Testing a local energy checked on a grid for a three-term power-law potential in three dimensions

(a) A particle in three dimensions has H = −∇² + V with V = r³/4 + 4r² − 16/r (ħ²/2m = 1). E₀ is its lowest energy. The ground state has no node, so work among radial states. Here ∇²ψ = ψ″ + 2ψ′/r, with weight r². Let C be the least value of Hξ/ξ at r = 1/2, 1 and 2, where ξ > 0 has −ξ′/ξ = 2r + 2. Prove or refute the claim E₀ ≥ C.
(b) As in (a), with V = 2r³ + 4r² − 16/r and −ξ′/ξ = 3r + 1.
(c) As in (a), with V = 9r³ + 4r² − 16/r and −ξ′/ξ = 4r + 1.

Bounds are rounded outwards (lower ones down, upper ones up), and in the proof C is rounded towards E₀. Gaps and percentages come from the rounded numbers as printed.

(a) The local energy is r³/4 + 4r² − 16/r + (6 + 4/r) − (4r² + 8r + 4) = r³/4 − 8r + 2 − 12/r, with the values
  r = 1/2: 1/32 − 4 + 2 − 24 = −831/32
  r = 1: 1/4 − 8 + 2 − 12 = −71/4
  r = 2: 2 − 16 + 2 − 6 = −18
so C = −831/32 > −25.9688. But at r = 1/5 it is 1/500 − 8/5 + 2 − 60 = −29799/500, which is lower, so Barta's inequality with ξ does not give C.

The state ψ = e^(−ar) has ⟨rⁿ⁺¹⟩/⟨rⁿ⟩ = (n + 3)/(2a), and kinetic energy a². So ⟨H⟩ = a² + 15/(8a³) + 12/a² − 16a, which has a minimum near a = 8.02, and a = 8 gives E₀ ≤ 64 + 15/4096 + 3/16 − 128 < −63.8088. That is less than C, so the claim is false.

A valid lower bound. For real W(r), integrating ‖ψ′ + Wψ‖² by parts gives H = A†A + U, with A = d/dr + W and U = V + div W − W², where div W = W′ + 2W/r (it is enough to treat ψ that vanish near r = 0). As A†A ≥ 0, E₀ ≥ inf U, and a number lies under U if the difference can be written with no negative term. With W = br + a, U = r³/4 + (4 − b²)r² − 2abr + 3b − a² + (2a − 16)/r, and inf U is largest near a = 8.00 and b = 0.0950. For W = r/12 + 8,
  div W = 1/4 + 16/r and W² = r²/144 + 4r/3 + 64
  U = r³/4 + 575r²/144 − 4r/3 − 255/4
  U + 958/15 = r³/4 + 575r²/144 − 4r/3 + 7/60 = (80/21)(r − 7/40)² + r³/4 + 185r²/1008 ≥ 0
so E₀ ≥ −958/15 > −63.8667.

So −63.8667 ≤ E₀ ≤ −63.8088, a gap of 0.090% of the kinetic energy (64.4). Numerically (uncertified) E₀ ≈ −63.80987. On the same scale the lower bound misses it by 0.088%, and the upper by 0.0017%. C = −25.96875 lies above the numerical E₀ by 59% of that scale.

(b) The local energy is 2r³ + 4r² − 16/r + (9 + 2/r) − (9r² + 6r + 1) = 2r³ − 5r² − 6r + 8 − 14/r, with the values
  r = 1/2: 1/4 − 5/4 − 3 + 8 − 28 = −24
  r = 1: 2 − 5 − 6 + 8 − 14 = −15
  r = 2: 16 − 20 − 12 + 8 − 7 = −15
so C = −24. But at r = 1/5 it is 2/125 − 1/5 − 6/5 + 8 − 70 = −7923/125, which is lower, so Barta's inequality with ξ does not give C.

The state ψ = e^(−ar) has ⟨rⁿ⁺¹⟩/⟨rⁿ⟩ = (n + 3)/(2a), and kinetic energy a². So ⟨H⟩ = a² + 15/a³ + 12/a² − 16a, which has a minimum near a = 8.03, and a = 8 gives E₀ ≤ 64 + 15/512 + 3/16 − 128 = −32657/512 < −63.7832. That is less than C, so the claim is false.

A valid lower bound. With W = br + a, U = 2r³ + (4 − b²)r² − 2abr + 3b − a² + (2a − 16)/r, and inf U is largest near a = 8.00 and b = 0.106. For W = r/8 + 8,
  div W = 3/8 + 16/r and W² = r²/64 + 2r + 64
  U = 2r³ + 255r²/64 − 2r − 509/8
  U + 15963/250 = 2r³ + 255r²/64 − 2r + 227/1000 = (r − 1/5)²(2r + 15/8) + (931/320)(r − 8/35)² ≥ 0
so E₀ ≥ −15963/250 = −63.852.

So −63.8520 ≤ E₀ ≤ −63.7832, a gap of 0.11% of the kinetic energy (64.5). Numerically (uncertified) E₀ ≈ −63.78476. On the same scale the lower bound misses it by 0.10%, and the upper by 0.0024%. C = −24 lies above the numerical E₀ by 62% of that scale.

(c) The local energy is 9r³ + 4r² − 16/r + (12 + 2/r) − (16r² + 8r + 1) = 9r³ − 12r² − 8r + 11 − 14/r, with the values
  r = 1/2: 9/8 − 3 − 4 + 11 − 28 = −183/8
  r = 1: 9 − 12 − 8 + 11 − 14 = −14
  r = 2: 72 − 48 − 16 + 11 − 7 = 12
so C = −183/8 = −22.875. But at r = 1/5 it is 9/125 − 12/25 − 8/5 + 11 − 70 = −7626/125, which is lower, so Barta's inequality with ξ does not give C.

The state ψ = e^(−ar) has ⟨rⁿ⁺¹⟩/⟨rⁿ⟩ = (n + 3)/(2a), and kinetic energy a². So ⟨H⟩ = a² + 135/(2a³) + 12/a² − 16a, which has a minimum near a = 8.05, and a = 8 gives E₀ ≤ 64 + 135/1024 + 3/16 − 128 = −65209/1024 < −63.6806. That is less than C, so the claim is false.

A valid lower bound. With W = br + a, U = 9r³ + (4 − b²)r² − 2abr + 3b − a² + (2a − 16)/r, and inf U is largest near a = 8.00 and b = 0.152. For W = r/5 + 8,
  div W = 3/5 + 16/r and W² = r²/25 + 16r/5 + 64
  U = 9r³ + 99r²/25 − 16r/5 − 317/5
  U + 3191/50 = 9r³ + 99r²/25 − 16r/5 + 21/50 = (r − 1/5)²(9r + 17/26) + (4489/650)(r − 16/67)² ≥ 0
so E₀ ≥ −3191/50 = −63.82.

So −63.8200 ≤ E₀ ≤ −63.6806, a gap of 0.22% of the kinetic energy (64.7). Numerically (uncertified) E₀ ≈ −63.68539. On the same scale the lower bound misses it by 0.21%, and the upper by 0.0074%. C = −22.875 lies above the numerical E₀ by 63% of that scale.